Weighted clusters for the transverse-field Ising antiferromagnet on the trillium lattice, h = 2

Spins 1/2 with Pauli matrices X, Y, Z sit on the infinite trillium lattice (a chiral cubic net with three triangles at each site). Its 3D cell has four sites (A1 to A4), and A2(0,0,−1) is A2 shifted by (0,0,−1) cells. Each cell's twelve bonds are equivalent, with J = 1: A1–A2, A1–A2(0,0,−1), A1–A3, A1–A3(0,1,0), A1–A4, A1–A4(1,0,0), A2–A3, A2–A3(1,0,0), A2–A4(1,0,1), A2–A4(1,−1,1), A3–A4(0,−1,0), A3–A4(0,−1,1).
H = Σ J ZᵢZⱼ − h Σ Xᵢ counts each bond once, with h = 2. Bound the ground-state energy per site, e.

Bounds are rounded outwards (lower ones down, upper ones up). Unless stated otherwise, gaps and percentages come from the printed numbers.

Let z be the mean of ⟨ZZ⟩ over the bonds and x that of ⟨X⟩ over the sites. Then e = 3z − 2x. A site's X term anticommutes with its half of its bonds, of norm 3. Their squares add, so e ≥ −√(2² + 3²) ≥ −3.6056.

Any state bounds e from above. These repeat a unit along the given cell vectors, perhaps with commuting or disjoint gates on top, so that interval arithmetic can evaluate them on the infinite lattice.
optimized unit | repeated by | e ≤
twelve unentangled spins | (1,0,0) (0,1,0) (0,0,3) | −2.1111
twelve spins with 36 commuting gates exp(−iθSᶻSᶻ), one a bond, in local axes | (1,0,0) (0,1,0) (0,0,3) | −2.2686
one 16-site cluster | (1,1,0) (1,0,−2) (1,−1,0) | −2.1823
one 16-site cluster joined by four 4-site gates | (1,0,1) (1,0,−1) (0,2,0) | −2.2554

For Anderson's cluster bound, spread one cell's total couplings, 12 for z and −8 for x, over the matching terms in a cluster, to make an operator W. Averaged over its symmetry copies, ⟨W⟩ = 4e in the ground state, so e ≥ λ/4 for its lowest eigenvalue λ. The weights can be tuned, and other terms added with weights that cancel over equivalent places, since neither changes that average. These are six of 50 clusters tried with tuned weights, each the best trade-off of bound and simplicity in its size range, except V, picked as a weaker contrast:
I, A1 with four of its six neighbours: A1, A2(0,0,−1), A4(1,0,0), A2, A3
II, A1 with its six neighbours: A1, A2, A3, A4, A2(0,0,−1), A3(0,1,0), A4(1,0,0)
III, A1 with its six neighbours and one further site: A1, A2(0,0,−1), A4(1,0,0), A2, A3, A3(0,1,0), A4, A2(−1,0,0)
IV, a triangle with eight of its twelve neighbours: A1, A2, A3, A1(0,−1,0), A3(0,1,0), A4, A4(0,−1,0), A2(−1,0,0), A2(0,0,−1), A4(1,0,0), A4(0,−1,1)
V, a triangle with six of its twelve neighbours and two further sites: A1, A2, A3, A1(0,−1,0), A1(0,0,1), A2(−1,0,0), A2(0,0,−1), A3(1,0,0), A3(0,1,0), A4(0,0,1), A4(1,−1,0)
VI, a triangle with eight of its twelve neighbours and one further site: A1, A2, A3, A1(0,−1,0), A3(0,1,0), A4, A4(0,−1,0), A2(−1,0,−1), A2(−1,0,0), A2(0,0,−1), A4(1,0,0), A4(0,−1,1)

The table has certified lower bounds on e, with the number of free weights in brackets. The gap is from a row's best bound to the best trial state's energy, relative to that energy's magnitude, 2.2686.
cluster | sites | bonds | equal weights | tuned weights | added pair terms | added three-site terms | gap | seconds
I | 5 | 6 | −2.5323 | −2.4713 (4) | −2.4447 (8) | −2.4437 (12) | 7.7% | 0.1
II | 7 | 9 | −2.5211 | −2.4213 (2) | −2.3777 (4) | −2.3759 (6) | 4.7% | 0.3
III | 8 | 10 | −2.5669 | −2.4185 (16) | −2.3757 (73) | not run | 4.7% | 4
IV | 11 | 15 | −2.5082 | −2.3938 (12) | −2.3446 (65) | not run | 3.4% | 12
V | 11 | 15 | −2.7133 | −2.4926 (4) | −2.4160 (14) | −2.4138 (46) | 6.4% | 13
VI | 12 | 17 | −2.5356 | −2.3915 (14) | −2.3435 (84) | not run | 3.3% | 33
On VI, tuned weights close 54% of the gap from −2.5356 and added pair terms 18%. The 8 sites of III beat the 11 of V by 0.0381.

Number the sites of IV from 1 to 11. Each row's terms share its weight evenly.
for | terms | equal weight | mean in a ground state of that W | tuned weight
z | 1–2, 2–3 | 1.6 | −0.236 | 2.69
z | 1–3 | 0.8 | −0.344 | 1.9
z | 1–5, 3–4 | 1.6 | −0.288 | 1.48
z | 1–6, 3–7 | 1.6 | −0.288 | 1.48
z | 1–9, 3–8 | 1.6 | −0.288 | 1.49
z | 1–10, 3–11 | 1.6 | −0.288 | 1.49
z | 4–7, 5–6 | 1.6 | −0.212 | 0.73
z | 8–11, 9–10 | 1.6 | −0.212 | 0.74
x | 1, 3 | −16/11 | 0.693 | −6.37
x | 2 | −8/11 | 0.896 | −0.42
x | 4, 5 | −16/11 | 0.893 | −0.3
x | 6, 7 | −16/11 | 0.893 | −0.3
x | 8, 9 | −16/11 | 0.893 | −0.31
x | 10, 11 | −16/11 | 0.893 | −0.3
Equal weights let x be 0.693 on site 1 but 0.896 on the equivalent site 2. Tuning gives these two terms the weights −3.2 and −0.42, and both means become 0.847 in a mixture of the tuned W's lowest states. With these rounded weights, interval Cholesky factorization proves W ≥ −9.5752, so e ≥ −2.3938.

That optimum still tells apart operators that the lattice makes equivalent. Added terms equalize the sets (a), (b) and (c) in turn, each the best of up to four tried, using 17 of the 53 further free weights.
set | added terms | mean just before its turn | weight
(a) | Y₁Y₇, Y₃Y₆ | −0.026 | 0.24
(a) | Y₁Y₈, Y₃Y₉ | −0.026 | 0.17
(a) | Y₂Y₅, Y₂Y₄ | −0.133 | −0.09
(a) | Y₂Y₁₀, Y₂Y₁₁ | −0.133 | −0.22
(a) | Y₄Y₉, Y₅Y₈ | 0.062 | 0.03
(a) | Y₄Y₁₁, Y₅Y₁₀ | −0.212 | −0.07
(a) | Y₆Y₈, Y₇Y₉ | 0.063 | 0.03
(a) | Y₇Y₈, Y₆Y₉ | −0.212 | −0.09
(b) | Y₃Y₅, Y₁Y₄ | −0.027 | 0.38
(b) | Y₂Y₈, Y₂Y₉ | −0.177 | −0.22
(b) | Y₆Y₇ | 0.044 | 0
(b) | Y₆Y₁₀, Y₇Y₁₁ | −0.258 | −0.16
(c) | Y₁Y₂, Y₂Y₃ | 0.202 | 0.4
(c) | Y₁Y₃ | 0.154 | −0.32
(c) | Y₁Y₅, Y₃Y₄ | 0.153 | −0.49
(c) | Y₁Y₆, Y₃Y₇ | 0.161 | −0.36
(c) | Y₁Y₉, Y₃Y₈ | 0.164 | 0.05
(c) | Y₁Y₁₀, Y₃Y₁₁ | 0.161 | 0.23
(c) | Y₄Y₇, Y₅Y₆ | 0.361 | 0.26
(c) | Y₈Y₁₁, Y₉Y₁₀ | 0.369 | 0.23
The 14 earlier weights are now 2.64, 1.6, 0.98, 1.04, 1.95, 2.1, 0.63, 1.06, −6.34, −0.4, −0.22, −0.3, −0.31, −0.43. With this rounding, W ≥ −9.4219, so e ≥ −2.3555, a gain of 0.0383. With unrounded weights, the three steps bring 33%, 22% and 45% of the gain. The table's −2.3446 comes from a separate certificate, with all 65 free weights tuned to seven decimals.

The best lower bound is the table's entry for VI with added pair terms, whose certificate isn't printed. So −2.3435 ≤ e ≤ −2.2686, which is 0.1575 to 0.2324 below the unentangled state's −2.1111. Diagonalizing 16 sites with periods (1,0,1) (1,0,−1) (0,2,0) gives an uncertified −2.2820.
uncertified mean | optimum of cluster VI | best trial state | difference × coefficient in e
z | −0.2139 | −0.1484 | 0.1965
x | 0.8509 | 0.9118 | −0.1218
The last column adds up to 0.0747, which differs from cluster VI's gap of 0.0749 owing to rounding.

Retuning cluster IV, without added terms, at other values of h gives these bounds, beside its uncertified means:
h | e ≥ | z | x
0.5 | −1.2725 | −0.32 | 0.61
1 | −1.6053 | −0.30 | 0.72
1.5 | −1.9832 | −0.27 | 0.79
2.5 | −2.8276 | −0.20 | 0.89
3 | −3.2777 | −0.18 | 0.91
4 | −4.2098 | −0.14 | 0.95
Used as a trial state at another h, the original ground state has energy e + (−x)(h − 2), which can't be below that row's bound. Since e ≤ −2.2686, h = 4 gives x ≤ (−4.2098 + 2.2686)/(−2) ≤ 0.971 and h = 0.5 gives x ≥ (−1.2725 + 2.2686)/1.5 ≥ 0.664.